Covering a molecule with small reduced density matrices: 7 electrons in 7 orbitals of the radical [NH]=[Al]

The radical AlHN (SMILES [NH]=[Al]). It lies in the xy plane. Bond lengths in Å: N–Al 1.70. We keep 7 electrons in 7 localized ROHF/6-31G* orbitals of the doublet, and freeze the other 14. Filled in the mean field: 1 = σ(N–Al), 2 = pz(N), 3 = s(Al). Half filled: 4 = p(N). Empty: 5 = p(Al), 6 = pz(Al), 7 = σ*(N–Al).

H = Σ h_pq E_pq + ½ Σ (pq|rs)(E_pq E_rs − δ_qr E_ps), where E_pq = a_p†a_q + b_p†b_q, and a and b annihilate up and down electrons. Our bounds are for this finite model, defined by these rounded integrals, with h_pq = h_qp, (pq|rs) = (qp|rs) = (rs|pq) and all others zero. Repulsion integrals under 12 were replaced by their mean field. All energies are in millihartree.
h11 = −3714, h22 = −3041, h33 = −1926, h44 = −3067, h55 = −1791, h66 = −1876, h77 = −1973, h13 = −149, h14 = 40, h15 = 74, h17 = −413, h26 = 373, h34 = 305, h35 = −25, h37 = 210, h45 = 195, h47 = 146, h57 = 29
(11|11) = 735, (11|22) = 579, (11|33) = 262, (11|44) = 586, (11|55) = 289, (11|66) = 314, (11|77) = 414, (22|22) = 576, (22|33) = 235, (22|44) = 532, (22|55) = 257, (22|66) = 297, (22|77) = 352, (33|33) = 353, (33|44) = 238, (33|55) = 307, (33|66) = 302, (33|77) = 290, (44|44) = 609, (44|55) = 264, (44|66) = 283, (44|77) = 351, (55|55) = 310, (55|66) = 275, (55|77) = 281, (66|66) = 308, (66|77) = 288, (77|77) = 328
(12|12) = 93, (14|14) = 93, (17|17) = 69, (24|24) = 29, (26|26) = 53, (27|27) = 18, (34|34) = 23, (35|35) = 64, (36|36) = 59, (37|37) = 38, (45|45) = 23, (47|47) = 24, (56|56) = 16, (57|57) = 23, (67|67) = 23
(11|13) = 22, (11|14) = −14, (11|15) = −20, (11|17) = 138, (11|26) = −103, (11|34) = −70, (11|35) = 16, (11|37) = −51, (11|45) = −60, (11|47) = −44, (11|57) = −12, (22|13) = 13, (22|15) = −18, (22|17) = 99, (22|26) = −112, (22|34) = −64, (22|37) = −42, (22|45) = −56, (22|47) = −41, (33|14) = −24, (33|17) = −13, (33|26) = 20, (33|34) = 20, (33|37) = 12, (33|45) = 12, (33|47) = 20, (44|14) = 21, (44|15) = −26, (44|17) = 103, (44|26) = −105, (44|34) = −76, (44|37) = −36, (44|45) = −74, (44|47) = −47, (55|14) = −15, (55|37) = −15, (66|14) = −15, (66|37) = −16, (77|13) = 13, (77|14) = −28, (77|17) = 38, (77|26) = −23, (77|34) = −17, (77|37) = −19, (77|45) = −12
(12|16) = −24, (12|36) = 18, (12|67) = −28, (13|14) = −18, (14|15) = −15, (14|26) = −12, (14|35) = 14, (14|45) = −16, (14|57) = −17, (17|26) = −45, (17|34) = −21, (17|45) = −26, (17|47) = −22, (23|36) = 15, (26|34) = 22, (26|45) = 26, (26|47) = 19, (27|36) = −13, (34|37) = 17, (34|45) = 15, (35|57) = −19, (36|67) = −18

We want to raise a lower bound on the energy E of the lowest doublet by treating small clusters of orbitals exactly. Which clusters should they be, and how much does it matter that they agree where they overlap? The variational 2-RDM (two-electron reduced density matrix) lower bound, or bootstrap, is a semidefinite program. Its unknowns are the one- and two-body moments (expectation values), and it minimizes ⟨H⟩ under conditions that the true state meets. The moments that it finds, the minimizer, need not be those of any state. They can be taken real, and averaged over spin rotations and the changes of orbitals' signs that leave H unchanged. For an open shell, averaging over rotations makes the program smaller but the bound weaker. We start with the sum rules ⟨N⟩ = 7, ⟨E_pq N⟩ = 7⟨E_pq⟩ and ⟨S²⟩ = ¾, and with ⟨O†O⟩ ≥ 0 for every O that removes two electrons (the P condition), adds two (Q) or moves one (G). At each step we try several further conditions, and keep the cheapest that gains at least three quarters as much as the best.

For orbital 1, say, α1 = a1†a1, β1 = b1†b1, α1′ = 1 − α1, n1 = E11, m1 = 2 − n1, q1 = n1 − 1, S1 is its spin, and z1, s1 and d1 project on zero, single and double occupation. A configuration lists the number of electrons in each orbital. The upper bound comes from a truncated configuration-interaction (CI) trial state, here multireference CISD (up to two electrons moved from 2221000, 2212000 or 2112010), at −12132.002. Its main configurations, with their weights rounded down, are 2221000 67.9%, 2212000 12.4%, 2112010 6.3%, 2211100 5.3%, 2121010 1.3%, 2201200 1.2%. We build several such states with the help of full CI, which is affordable here, and pick one with a small error. Full CI also guides the search, by showing how much is left to gain. Numbers are computed in floating point unless they are called proved. Proved bounds are rounded outwards. Unproved energies and gains can be off by 1 in their last digit, as we round them so that they add up. Working uses the printed numbers, an expectation value given without working uses the unrounded moments, and a 0 may be a small number rounded.

Step 1. P, Q and G give −12154.420, which leaves a gap of 22.418. We show a few of the moments, rounded, in units of 10⁻³. We mostly pick ones that differ a lot from the trial state's, or that a test below depends on.
moment | meaning | trial state | minimizer
d6 | pz(Al) doubly occupied | 12 | 37
m2 | holes in pz(N) | 99 | 223
q4 | excess electrons in p(N) | 201 | 283
m2n6 | holes in pz(N) times electrons in pz(Al) | 110 | 196
m3n6 | holes in s(Al) times electrons in pz(Al) | 98 | 180
S2·S6 | spin correlation of pz(N) and pz(Al) | −62 | −61
E53² | a pair from s(Al) to p(Al) | −192 | −291
Against the trial state, the minimizer changes the terms of H that move no electrons by +22.77. Among the others, it saves most on moving a pair from s(Al) to p(Al) (−6.33), then a pair from s(Al) to pz(Al) (−6.06), then two electrons from pz(N) and p(N) to p(Al) and pz(Al) (−4.73).

Erdahl's T1 condition is ⟨O†O + OO†⟩ ≥ 0 for any sum O of products of three annihilators. The three-body terms cancel. T2 is like T1, but for products of a creator followed by two annihilators. The negative eigenvalues of the whole T1 matrix, over spin orbitals, add up to −656 in those units, with most weight on products of the orbitals 236 (12%), 345 (9%), 226 (6%) and 246 (5%). Those of T2 add up to −2237, led by 6†26 (4%), 5†26 (4%), 6†45 (4%) and 6†35 (3%).

To find the numbered tests, we scan thousands of simple inequalities at the minimizer, and pick a few that it breaks, favouring short ones with a large estimated gain.

(1) This tests the amplitude for moving a pair from s(Al) to p(Al) with the T1 operators u = a2b2a6, v = a3b3a6 and w = a5b5a6, writing (u,v) for ⟨u†v + vu†⟩.
(u,u) = ⟨α2β2α6 + α2′β2′α6′⟩ = ⟨½ n6 + z2 − ½ m2n6⟩ = ½(141) + 13 − ½(196) = −14.5, which is already impossible
(v,v) = ⟨α3β3α6 + α3′β3′α6′⟩ = ⟨½ n6 + z3 − ½ m3n6⟩ = ½(141) + 49 − ½(180) = 29.5
(w,w) = ⟨α5β5α6 + α5′β5′α6′⟩ = ⟨1 − n5 − ½ n6 + d5 + ½ n5n6⟩ = 1000 − 121 − ½(141) + 31 + ½(65) = 872
(u,v) = ⟨a3†b3†b2a2⟩ = ⟨½ E32²⟩ = ½(24) = 12
(u,w) = ⟨a5†b5†b2a2⟩ = ⟨½ E52²⟩ = ½(43) = 21.5
(v,w) = ⟨a5†b5†b3a3⟩ = ⟨½ E53²⟩ = ½(−291) = −145.5
For O = 7u − 4v − w, (O,O) = 49(−14.5) + 16(29.5) + 872 − 56(12) − 14(21.5) + 8(−145.5) = −1503.5, which is impossible. The trial state gives 637.

(2) An odd number of electrons in pz(N) leaves a net spin. With Y = m2 − 1 and T = S2 + 2 S6, Y + 2Tz is odd, so its square is at least 1, and averaging over rotations gives 3Y² + 4T² ≥ 3.
⟨Y²⟩ = ⟨1 − m2 + 2 z2⟩ = 1000 − 223 + 2(13) = 803
⟨T²⟩ = ⟨¾ s2 + 3 s6 + 4 S2·S6⟩ = ¾(197) + 3(67) + 4(−61) ≈ 105
⟨3Y² + 4T² − 3⟩ = 3(803) + 4(105) − 3000 = −171, which is impossible. The trial state gives 68.

We can ask that a few orbitals have a positive reduced density matrix, with only the electron numbers and spins that the other orbitals can complete. Its higher moments are new unknowns, shared with any other condition on those orbitals.
A condition's cost is its number of Lagrange multipliers: one for an equation or inequality, and r(r + 1)/2 for each spin block with r rows, which makes 3724 for P, Q and G. Its least eigenvalue is that of its matrix at the current minimizer, in the moments' units, with a row for each distinct product of operators. Its gain is the rise in the bound when we add it and solve again. A density matrix has a row for each allowed state. Higher moments are chosen to make the least eigenvalue as large as possible, even where kept conditions share them.
We rank the small sets of orbitals by an estimate of their gain, and try the leading ones and a few others. Once we have kept two sets of four orbitals, we rank only sets of three, and try a set of four only if a test points to it or it was a runner-up in the last step.
condition | cost | least eigenvalue | gain
density matrix of {2,6} | 15 | −3.7 | 1.089
density matrix of {2,3,6} | 105 | −1.7 | 3.607
density matrix of {2,5,6} | 105 | −1.5 | 2.263
density matrix of {2,6,7} | 105 | −0.97 | 1.263
density matrix of {5,6,7} | 105 | 0.11 | 0.000
density matrix of {2,3,5,6} | 943 | −0.55 | 4.830
density matrix of {2,4,5,6} | 943 | −0.49 | 4.665
We keep the density matrix of {2,3,5,6}, and the gap falls to 17.588.

T2′ extends T2 by letting each of its two squares add its own single annihilators, on any of the same orbitals, to O. Braces limit O to some orbitals. Doublet or quartet limits O to that spin. An independent density matrix keeps its higher moments to itself, which matters only if it has two or more orbitals in common with another. Three-positivity is ⟨O†O⟩ ≥ 0 for every O with terms of degree one and three, with the three-body moments as new unknowns.
How much of that density matrix was needed? Each of these follows from it, and is tried in its place.
condition | cost | least eigenvalue | gain | part of its gain
T1 on {2,3,5,6} | 220 | −26 | 2.546 | 53%
quartet T2 on {2,3,5,6} | 300 | −16 | 1.013 | 21%
density matrices of {2,3,5}, {2,3,6}, {2,5,6} and {3,5,6} | 420 | −1.7 | 4.149 | 86%
independent density matrices of {2,3,5}, {2,3,6}, {2,5,6} and {3,5,6} | 420 | – | 3.918 | 81%
T2′ on {2,3,5,6} | 2928 | −26 | 2.308 | 48%
T1 on {2,3,5,6} plus T2′ on {2,3,5,6} | 3148 | – | 3.256 | 67%
three-positivity on {2,3,5,6} | 5732 | −24 | 4.201 | 87%

Step 2.
moment | meaning | trial state | minimizer
d5 | p(Al) doubly occupied | 14 | 29
m2 | holes in pz(N) | 99 | 180
q4 | excess electrons in p(N) | 201 | 245
S4·S5 | spin correlation of p(N) and p(Al) | −38 | −49
E53² | a pair from s(Al) to p(Al) | −192 | −279

(3) The spin of p(N) can couple to p(Al) only while that holds one electron, and S4·S5 is −¾ in a singlet and ¼ in a triplet. So S4·S5 ≥ −¾ s5.
⟨¾ s5 + S4·S5⟩ = ¾(51) + (−49) = −10.75, which is impossible. The trial state gives 11.9.

condition | cost | least eigenvalue | gain if independent | gain
density matrix of {4,5} | 15 | −2.2 | – | 0.174
density matrix of {1,4,5} | 105 | −0.60 | – | 0.216
density matrix of {3,4,5} | 105 | −0.85 | 0.763 | 0.764
density matrix of {4,5,7} | 105 | −0.77 | – | 0.438
density matrix of {5,6,7} | 105 | 0 | 0.000 | 0.001
density matrix of {1,3,4,5} | 943 | −0.24 | 1.556 | 1.560
density matrix of {3,4,5,7} | 943 | −0.31 | 2.527 | 2.538
We keep the density matrix of {3,4,5,7}, and the gap falls to 15.050.

Step 3. The unit is now 10⁻⁴.
moment | meaning | trial state | minimizer
m2 | holes in pz(N) | 994 | 1686
m1n7 | holes in σ(N–Al) times electrons in σ*(N–Al) | 126 | 287
m3n7 | holes in s(Al) times electrons in σ*(N–Al) | 172 | 391
S2·S4 | spin correlation of pz(N) and p(N) | 1 | 95
E71E62 | electrons from σ(N–Al) to σ*(N–Al) and from pz(N) to pz(Al) | 1163 | 1619

The negative eigenvalues of T1 add up to −2323, led by 127 (9%), 247 (9%), 147 (7%) and 237 (7%). Those of T2 add up to −7865, led by 3†17 (4%), 6†17 (4%), 6†27 (4%) and 6†37 (3%).

(4) This tests the amplitude for moving an electron from σ(N–Al) to p(N) with the T1 operators u = a1a3a7, v = a1a4a7 and w = a3a4a7.
(u,u) = ⟨α1α3α7 + α1′α3′α7′⟩ = ⟨½ n7 + ¼ m1m3 − ¼ m1n7 − ¼ m3n7 + ⅓ S1·S3 + ⅓ S1·S7 + ⅓ S3·S7⟩ = −5, which is already impossible
(v,v) = ⟨α1α4α7 + α1′α4′α7′⟩ = ⟨¼ m1 + ¼ n7 − ¼ m1q4 − ¼ m1n7 + ¼ q4n7 + ⅓ S1·S4 + ⅓ S1·S7 + ⅓ S4·S7⟩ = 12
(w,w) = ⟨α3α4α7 + α3′α4′α7′⟩ = ⟨¼ m3 + ¼ n7 − ¼ m3q4 − ¼ m3n7 + ¼ q4n7 + ⅓ S3·S4 + ⅓ S3·S7 + ⅓ S4·S7⟩ = 236
(u,v) = ⟨−a4†a3α1′ + a4†a3α7⟩ = ⟨−⅙ E43m1 + ⅙ E43n7 − ⅙ E41E13 − ⅙ E73E47⟩ = −18
(u,w) = ⟨a4†a1α3′ − a4†a1α7⟩ = ⟨⅙ E41m3 − ⅙ E41n7 + ⅙ E43E31 + ⅙ E71E47⟩ = −54
(v,w) = ⟨−a3†a1 + a3†a1α4 + a3†a1α7⟩ = ⟨−⅓ E31 + ⅙ E31q4 + ⅙ E31n7 − ⅙ E41E34 − ⅙ E71E37⟩ = 2
For O = 5u + 2v + w, (O,O) = 25(−5) + 4(12) + 236 + 20(−18) + 10(−54) + 4(2) = −733, which is impossible. The trial state gives 267.

condition | cost | least eigenvalue | gain if independent | gain
density matrix of {1,2,3} | 105 | 0.87 | 0.000 | 0.000
density matrix of {1,3,7} | 105 | −0.91 | 0.205 | 0.209
density matrix of {1,6,7} | 105 | −1.3 | – | 0.064
density matrix of {4,6,7} | 105 | 1.0 | 0.000 | 0.000
density matrix of {1,3,4,5} | 943 | −0.78 | 0.339 | 0.504
density matrix of {1,3,4,7} | 943 | −0.93 | 1.760 | 2.072
We keep the density matrix of {1,3,4,7}, and the gap falls to 12.978.

Step 4.
moment | meaning | trial state | minimizer
m2 | holes in pz(N) | 994 | 1614
m2n6 | holes in pz(N) times electrons in pz(Al) | 1101 | 1508
S2·S4 | spin correlation of pz(N) and p(N) | 1 | 95
E53² | a pair from s(Al) to p(Al) | −1924 | −2461
E42E23 | electrons from pz(N) to p(N) and from s(Al) to pz(N) | −120 | −383
Against the trial state, the minimizer changes the terms of H that move no electrons by +15.63. Among the others, it saves most on moving a pair from s(Al) to p(Al) (−3.44), then two electrons from pz(N) and p(N) to p(Al) and pz(Al) (−2.94), then two electrons from σ(N–Al) and pz(N) to pz(Al) and σ*(N–Al) (−2.91).

(5) This tests the amplitude for moving an electron from s(Al) to p(N) with the T1 operators u = a2b4a6, v = a2a3b6 and w = b2a3a6.
(u,u) = ⟨α2β4α6 + α2′β4′α6′⟩ = ⟨¼ m2 + ¼ n6 − ¼ m2q4 − ¼ m2n6 + ¼ q4n6 − ⅓ S2·S4 + ⅓ S2·S6 − ⅓ S4·S6⟩ = 22
(v,v) = ⟨α2α3β6 + α2′α3′β6′⟩ = ⟨½ n6 + ¼ m2m3 − ¼ m2n6 − ¼ m3n6 + ⅓ S2·S3 − ⅓ S2·S6 − ⅓ S3·S6⟩ = 370
(w,w) = ⟨β2α3α6 + β2′α3′α6′⟩ = ⟨½ n6 + ¼ m2m3 − ¼ m2n6 − ¼ m3n6 − ⅓ S2·S3 − ⅓ S2·S6 + ⅓ S3·S6⟩ = 574
(u,v) = ⟨−a6†b4†b6a3⟩ = ⟨−⅙ E43n6 − ⅓ E63E46⟩ = 31
(u,w) = ⟨−a2†b4†b2a3⟩ = ⟨⅙ E43m2 − ⅓ E42E23⟩ = 49
(v,w) = ⟨−a2†b6†b2a6⟩ = ⟨⅔ S2·S6⟩ = −427
For O = 5u − 4v − 3w, (O,O) = 25(22) + 16(370) + 9(574) − 40(31) − 30(49) + 24(−427) = −1322, which is impossible. The trial state gives 1295.

condition | cost | least eigenvalue | gain if independent | gain
density matrix of {1,2,3} | 105 | 0.90 | 0.000 | 0.001
density matrix of {1,2,4} | 105 | 0.55 | 0.000 | 0.000
density matrix of {1,2,5} | 105 | 1.0 | 0.000 | 0.000
density matrix of {2,4,6} | 105 | −2.0 | 0.066 | 0.075
density matrix of {1,3,4,5} | 943 | −0.63 | 0.269 | 0.553
density matrix of {2,3,4,6} | 943 | −2.4 | 1.232 | 1.562
We keep the density matrix of {2,3,4,6}, and the gap falls to 11.416.

In one more step we solve with 5 conditions, but the one that we would keep narrows the gap by only 3%. We stop without it.

These four additions cost 3772. Leaving out each addition in turn would lose 0.487, 2.596, 2.039 and 1.562. For comparison, P, Q and G would leave 15.625 with the density matrices of all triples at a cost of 3675, or 11.774 with all of T1 at a cost of 6958, or 3.723 with all of T2′ at a cost of 74781.

For the member of the multiplet with Sz = S, which S₊ annihilates, instead of the average over rotations, P, Q and G alone would cost 10675 and leave an energy gap of 13.021.

For the conditions that we kept, the Lagrange multipliers write H as a constant plus terms with nonnegative expectation values (a sum-of-squares certificate, too long to print). Rounding them and the trial state, checking in exact arithmetic and rounding the result outwards proves −12143.419 ≤ E ≤ −12132.002.
Evaluating the certificate in the trial state shows where the remaining gap is, rounded so as to add up: 0.781 in P, 0.747 in Q, 7.040 in G, 0.288 in the density matrix of {2,3,5,6}, 0.872 in the density matrix of {3,4,5,7}, 0.949 in the density matrix of {1,3,4,7} and 0.739 in the density matrix of {2,3,4,6}. Full CI gives −12133.367, so 1.365 of the gap is the trial state's own error.